3-state Potts model on the triangular lattice, with J₁ and J₄

The infinite triangular lattice consists of the integer points (x, y), with metric R² = x² + xy + y². Each site has one of 3 colours s, and H = Σ J δ(sᵢ, sⱼ), counting each pair once, with couplings labelled by symmetry class.

class | R² | example | pairs per site
1 | 1 | (0,0) to (1,0) | 3
4 | 7 | (0,0) to (2,1) | 6

Bound the ground-state energy per site, E₀, for (J₁, J₄) = (10, −1), (−3, 2), (5, −1) and (2, −1).

With spatial averages P = ⟨δ(sᵢ, sⱼ)⟩, the energy per site is E = 3J₁P₁ + 6J₄P₄. An inequality that holds in every state of a small cluster can be averaged over all the cluster's symmetry images. That makes it a linear constraint on these moments in any configuration, periodic or not. Below, a, b, c, … are the values on a cluster's sites, in order, and brackets give the classes of their pairs. Each step adds a constraint that the last optimum violates, and minimizes E again. The steps were picked from a wider search, with the final certificate known.

For (10, −1), E = 30P₁ − 6P₄. Term by term, E ≥ −6 at the moments (P₁, P₄) = (0, 1).
On the triangle a (0,0), b (2,1), c (1,2) [bc in class 1; ab, ac in 4], weights −1, 1, 1 give ⟨Σ N²⟩ = 3 + 2P₁ − 4P₄ ≥ 1, or L₁ = 1 + P₁ − 2P₄ ≥ 0. Here N is the total weight of the sites of one colour, and 3 integers with a given sum have the least Σ N² when as equal as possible. It was −1 at the last optimum; now linear programming gives E ≥ −3 at (0, 1/2).
On the 5-site cluster a (1,−2), b (0,0), c (1,0), d (2,0), e (0,1) [bc, be, cd, ce in 1; ab, de in a further class 2, with R² = 3; ac, bd in a further class 3, with R² = 4; ad, ae in 4], weights −1, 2, 2, 1, 2 give ⟨Σ N²⟩ = 14 + 28P₁ − 6P₄ ≥ 4+4+4, or L₂ = 1 + 14P₁ − 3P₄ ≥ 0. It was −1/2; now E ≥ −2 at (0, 1/3).
On a (0,−1), b (0,0), c (1,0), d (2,0), e (0,1), f (1,1) [ab, bc, be, cd, ce, cf, df, ef in 1; ac, bf, de in 2; ae, bd in 3; ad, af in 4], weights −1, 1, 2, 1, 1, 1 give ⟨Σ N²⟩ = 9 + 20P₁ − 4P₄ ≥ 4+4+1, or L₃ = 5P₁ − P₄ ≥ 0. It was −1/3; now E ≥ 0 at (0, 0).
The certificate is E = 6L₃, in which no term is negative. From above, a search of periodic cells suggests colour 1 where x − y ≡ 0 mod 3; colour 2 for 1; otherwise colour 3 (3-site √3×√3 cell). Per cell 0 of 9 and 0 of 18 pairs are alike, which matches the optimum, so E₀ = 0.
Relative to the ordering energy (a uniformly random configuration’s energy minus this one’s), 8, the gap went 75%, 38%, 25%, 0, and dropping one constraint reopens it to 25% (L₃). For general couplings the multipliers are −6J₄ on L₃ and 3J₁ + 30J₄ on P₁. Varying J₄ alone, the proof holds for −1 ≤ J₄ ≤ 0.

For (−3, 2), E = −9P₁ + 12P₄. With L₁ to L₃, E ≥ −9 at (1, 0).
On the parallelogram a (1,1), b (0,1), c (0,0), d (−1,0) [ab, bc, cd in 1; da in 4], one of a = b, b = c, c = d, d ≠ a must fail. Their failure rates obey 3(1 − P₁) + (P₄) ≥ 1, or L₄ = 2 − 3P₁ + P₄ ≥ 0. It was −1; now E ≥ −6 at (2/3, 0).
On a (0,−1), b (1,0), c (2,0), d (0,1), e (1,1), with [ab] for δ(a, b), add these lines, whose means follow the arrows:
  −([bd] + [be] + [de]) − 2[bc] → −5P₁
  2([ac] + [ae]) → 4P₄
  2[cd] − 2[ab] → 0, in class 2
Over 3⁵ states the least sum is −3, so L₅ = 3 − 5P₁ + 4P₄ ≥ 0. It was −1/3; now E ≥ −27/5 at (3/5, 0).
On a (2,−1), b (0,0), c (1,0), d (2,0), e (−1,1), f (0,1), g (0,2), k (1,2) [ac, ad, bc, be, bf, cd, cf, ef, fg, gk in 1; ab, ce, cg, df, dk, eg, fk in 2; af, bd, bg, ck, dg in 3; ae, ag, ak, bk, de, ek in 4], weights 2, 1, −1, 1, 1, −1, 1, 1 give ⟨Σ N²⟩ = 11 − 4P₁ + 18P₄ ≥ 4+4+1, or L₆ = 1 − 2P₁ + 9P₄ ≥ 0. It was −1/5; now E ≥ −195/37 at (23/37, 1/37).
On a (2,−1), b (0,0), c (1,0), d (2,0), e (−1,1), f (0,1), g (1,1), k (0,2), l (1,2), add:
  [ad] + [be] + [kl] − ([ac] + [bc] + [bf] + [cd] + [dg] + [ef] + [fk] + [gk] + [gl]) → −6P₁
  2([ae] + [al] + [el]) + [ak] + [bl] + [de] → 9P₄
  [ab] + [dl] + [ek] − ([ag] + [ce] + [fl]) → 0, in class 2
  [bd] + [bk] + [dk] − ([af] + [cl] + [eg]) → 0, in class 3
Over 3⁹ states the least sum is −3, so L₇ = 1 − 2P₁ + 3P₄ ≥ 0. It was −6/37; now E ≥ −33/7 at (5/7, 1/7).
On a cluster of 9 sites, optimized weights (not listed), checked on all 3⁹ states, give L₈ = 45 − 79P₁ + 50P₄ ≥ 0. It was −30/7; now E ≥ −633/137 at (85/137, 11/137).
The certificate is E + 633/137 = (498/137)L₇ + (3/137)L₈. Take colour 1 where 11x − y ≡ 0, 1, 2, 3, 6, 7, 8, 12, 13, 14, 18, 19, 44, 45, 49, 50, 51, 55, 56, 57 mod 60; colour 2 for 4, 5, 9, 10, 11, 15, 16, 17, 20, 21, 22, 23, 26, 27, 28, 32, 33, 34, 38, 39; otherwise colour 3 (60-site cell). Per cell 114 of 180 and 42 of 360 pairs are alike, and the moments are (19/30, 7/60), so −633/137 ≤ E₀ ≤ −43/10. The gap, (498/137)·(1/12) + (3/137)·(4/5) = 439/1370, comes from L₇ = 1/12 and L₈ = 4/5. The search did not close it.
Relative to the ordering energy, 1 + 43/10 = 53/10, the gap went 89%, 32%, 21%, 18%, 7.8%, 6.0%, and dropping one constraint widens it to 13% (L₇) or 7.8% (L₈). The simpler choice of colour 1 where 4x − y ≡ 0, 1, 2, 5, 6, 17, 18 mod 21; colour 2 for 3, 4, 7, 8, 9, 12, 13; otherwise colour 3 (21-site √21×√21 cell) has moments (4/7, 1/14), so the certificate's nonzero terms are L₇ = 1/14 and L₈ = 24/7, and it lies (498/137)·(1/14) + (3/137)·(24/7) = 321/959 above the lower bound.

For (5, −1), E = 15P₁ − 6P₄. With L₁ to L₈, E ≥ −5/3 at (1/9, 5/9).
On a cluster of 10 sites, optimized weights (not listed), checked on all 3¹⁰ states, give L₉ = 1 + 14P₁ − 6P₄ ≥ 0. It was −7/9; now E ≥ −15/16 at (1/16, 5/16).
On a (−1,−1), b (0,0), c (1,0), d (0,1) [bc, bd, cd in 1; ab in 2; ac, ad in 4], weights −1, 1, 1, 1 give ⟨Σ N²⟩ = 4 + 6P₁ − 4P₄ − 2P₂ ≥ 1+1, or 1 + 3P₁ − 2P₄ − P₂ ≥ 0. On a (0,0), b (1,0), c (0,1), d (2,1), e (1,2) [ab, ac, bc, de in 1; bd, ce in 2; be, cd in 3; ad, ae in 4], weights 1, 1, 1, −1, −1 give ⟨Σ N²⟩ = 5 + 8P₁ − 4P₄ − 4P₂ − 4P₃ ≥ 1, or 1 + 2P₁ − P₄ − P₂ − P₃ ≥ 0. On the centred hexagon a (1,0), b (2,0), c (0,1), d (1,1), e (2,1), f (0,2), g (1,2) [ab, ac, ad, bd, be, cd, cf, de, df, dg, eg, fg in 1; ae, af, bc, bg, cg, ef in 2; ag, bf, ce in 3], weights 1, 1, 1, 2, 1, 1, 1 give ⟨Σ N²⟩ = 10 + 36P₁ + 12P₂ + 6P₃ ≥ 9+9+4, or −2 + 6P₁ + 2P₂ + P₃ ≥ 0. Adding these three cancels P₂ and P₃ and leaves L₁₀ = 11P₁ − 3P₄ ≥ 0. It was −1/4; now E ≥ −7/8 at (1/8, 11/24).
The certificate is E + 7/8 = (7/8)L₉ + (1/4)L₁₀. Take colour 1 at (0,0), (2,1), (0,2), (2,3); colour 2 at (1,0), (3,0), (0,1), (1,2), (2,2), (3,3); otherwise colour 3, with periods (4,0), (0,4) (16-site 4×4 cell). Per cell 6 of 48 and 44 of 96 pairs are alike, which matches the optimum, so E₀ = −7/8.
Relative to the ordering energy, 3 + 7/8 = 31/8, the gap went 20%, 1.6%, 0, and dropping one constraint reopens it to 5.9% (L₉) or 1.6% (L₁₀). As P₁ = 1/8 − (1/8)L₉ + (1/4)L₁₀, any configuration within ε of E₀ has 1/8 − (1/7)ε ≤ P₁ ≤ 1/8 + ε.

For (2, −1), E = 6P₁ − 6P₄. With L₁ to L₁₀, E ≥ −27/11 at (2/11, 13/22).
On a cluster of 10 sites, optimized weights (not listed), checked on all 3¹⁰ states, give L₁₁ = 4 + 35P₁ − 18P₄ ≥ 0. It was −3/11; now E ≥ −63/26 at (5/26, 31/52).
The certificate is E + 63/26 = (51/26)L₁ + (3/26)L₁₁. Take colour 1 where 2x − y ≡ 0, 3 mod 7; colour 2 for 2, 6; otherwise colour 3 (7-site √7×√7 cell). Per cell 5 of 21 and 26 of 42 pairs are alike, and the moments are (5/21, 13/21), so −63/26 ≤ E₀ ≤ −16/7. The gap, (3/26)·(25/21) = 25/182, comes from L₁₁ = 25/21. The search did not close it.
Relative to the ordering energy, 16/7, the gap went 7.4%, 6.0%, and dropping one constraint widens it to 58% (L₁) or 7.4% (L₁₁). The simpler choice of colour 1 where x − y ≡ 0 mod 4; colour 2 for 3; otherwise colour 3 (4-site cell) has moments (1/6, 1/2), so the certificate's nonzero terms are L₁ = 1/6 and L₁₁ = 5/6, and it lies (51/26)·(1/6) + (3/26)·(5/6) = 11/26 above the lower bound.

The searches whose results were kept took 3 s.